An electron in a hard sphere with a square-planar field

In atomic units and without spin, H = ½p² + 30(x⁴ − 6x²y² + y⁴) in the continuum ball r < 1, with ψ = 0 at its wall. Enclose E, the lowest level with L_z ≡ 0 mod 4, even parity in y and even parity in z. Levels are counted within that sector.

Bounds are rounded outwards (lower ones and floors down, upper ones up). Gaps come from the printed numbers.

Split off U = 30(x⁴ − 6x²y² + y⁴), which is at least −30 in the ball. The rest separates, and local energies bound its first levels:
level | orbital (m) | at least | with U = −30
1 | 1s | 4.93 | −25.07
2 | 3d (0) | 16.60 | −13.40
3 | 2s | 19.73 | −10.27
4 | 5g (0) | 33.47 | 3.47
5 | 5g (4) | 33.47 | 3.47
6 | 4d (0) | 41.35 | 11.35
7 | 3s | 44.41 | 14.41
8 | 7i (0) | 55.25 | 25.25

Try f = (1 − r)Y(0, 0), where Y(ℓ, m) are normalized spherical harmonics with Condon–Shortley signs, taken real and going as cos mφ.
  (x⁴ − 6x²y² + y⁴)Y(0, 0) = r⁴[(8√35/105)Y(4, 4)], and ⟨r⁴⟩ = 5/42.
With ⟨½p²⟩ = 5, E ≤ 5, and the variance is 11.39. Temple's bound E ≥ ⟨H⟩ − variance/(ρ − ⟨H⟩) needs a floor ρ under level 2 but above ⟨H⟩, and −13.40 is too low.

To raise it, replace U by sU − 30(1 − s), so that every level rises with s. A floor ρ for one level then stays valid at larger s. There, each negative root of (H − ρ)v = μ(H − ρ)²v in a basis gives a floor ρ + 1/μ for one of the levels below (Lehmann). With 100 polynomials, and each s chosen beforehand from their Ritz values:
s | floor used | new floors, from level 1 | seconds, given the matrices
0.35 | 25.25 for level 8 | −14.59, −2.97, 0.14, 13.39, 14.46, 21.89, 24.92 | 0.005
0.4 | 24.92 for level 7 | −13.10, −1.49, 1.62, 14.80, 16.02, 23.40 | 0.005
0.6 | 23.40 for level 6 | −7.14, 4.39, 7.48, 20.43, 22.24 | 0.005
0.65 | 22.24 for level 5 | −5.65, 5.85, 8.94, 21.83 | 0.005
1 | 21.83 for level 4 | 4.72, 15.95, 19.12 | 0.005
With ρ = 15.95 as the floor for level 2, the single function f gives about 5.000 − 11.39/10.95, so E ≥ 3.9. Two orthogonal functions, each normalized, do better:
function | row of H | row of H² | coefficient
(1 − r)Y(0, 0) | 5.000, 2.529 | 36.394, 118.337 | 20
r⁴(1 − r)Y(4, 4) | 2.529, 39.000 | 118.337, 2490.330 | −1
That mixture has ⟨H⟩ ≈ 1937.84/401 ≈ 4.833, ⟨H²⟩ ≈ 12314.45/401 ≈ 30.709 and variance 7.35, so 4.17 ≤ E ≤ 4.84.

Lehmann's lower bound is Temple's for the best mixture. Here it and Ritz's upper bound use polynomials in r, x, y and z that vanish at the wall, and Δ ≈ 11.2 is the distance to level 2.
degree | functions | Lehmann from 15.95 | Ritz | gap/Δ | seconds, given the matrices
1 | 1 | 3.9 | 5.1 | 0.11 | 0.003
2 | 2 | 3.9 | 5.1 | 0.11 | 0.004
3 | 4 | 4.47 | 4.94 | 0.042 | 0.004
4 | 6 | 4.65 | 4.94 | 0.026 | 0.005
5 | 10 | 4.680 | 4.755 | 0.0067 | 0.005
7 | 20 | 4.7196 | 4.7292 | 8.6e-4 | 0.005
9 | 35 | 4.7261 | 4.7273 | 1.1e-4 | 0.006
11 | 56 | 4.72663 | 4.72675 | 1.1e-5 | 0.007
14 | 100 | 4.7267280 | 4.7267324 | 3.9e-7 | 0.01
The first floor, −13.40, is below E itself.

The best function has ⟨x⁴ − 6x²y² + y⁴⟩ ≈ −0.0149 (f has 0), and its largest weights are 0.9918 on Y(0, 0), 0.0076 on Y(4, 4), 5.2e-4 on Y(2, 0), 3.1e-5 on Y(8, 8) and 2.9e-5 on Y(4, 0) (uncertified).

Scaling the applied field:
factor | steps in s | level 2's floor before | after | lower | upper
0.1 | 1 | 13.60 | 16.45 | 4.9328 | 4.9329
0.3 | 1 | 7.60 | 16.55 | 4.9173 | 4.9174
0.7 | 3 | −4.40 | 16.31 | 4.8367 | 4.8368
1 | 5 | −13.40 | 15.95 | 4.7267 | 4.7268
1.3 | 6 | −22.40 | 15.39 | 4.5633 | 4.5634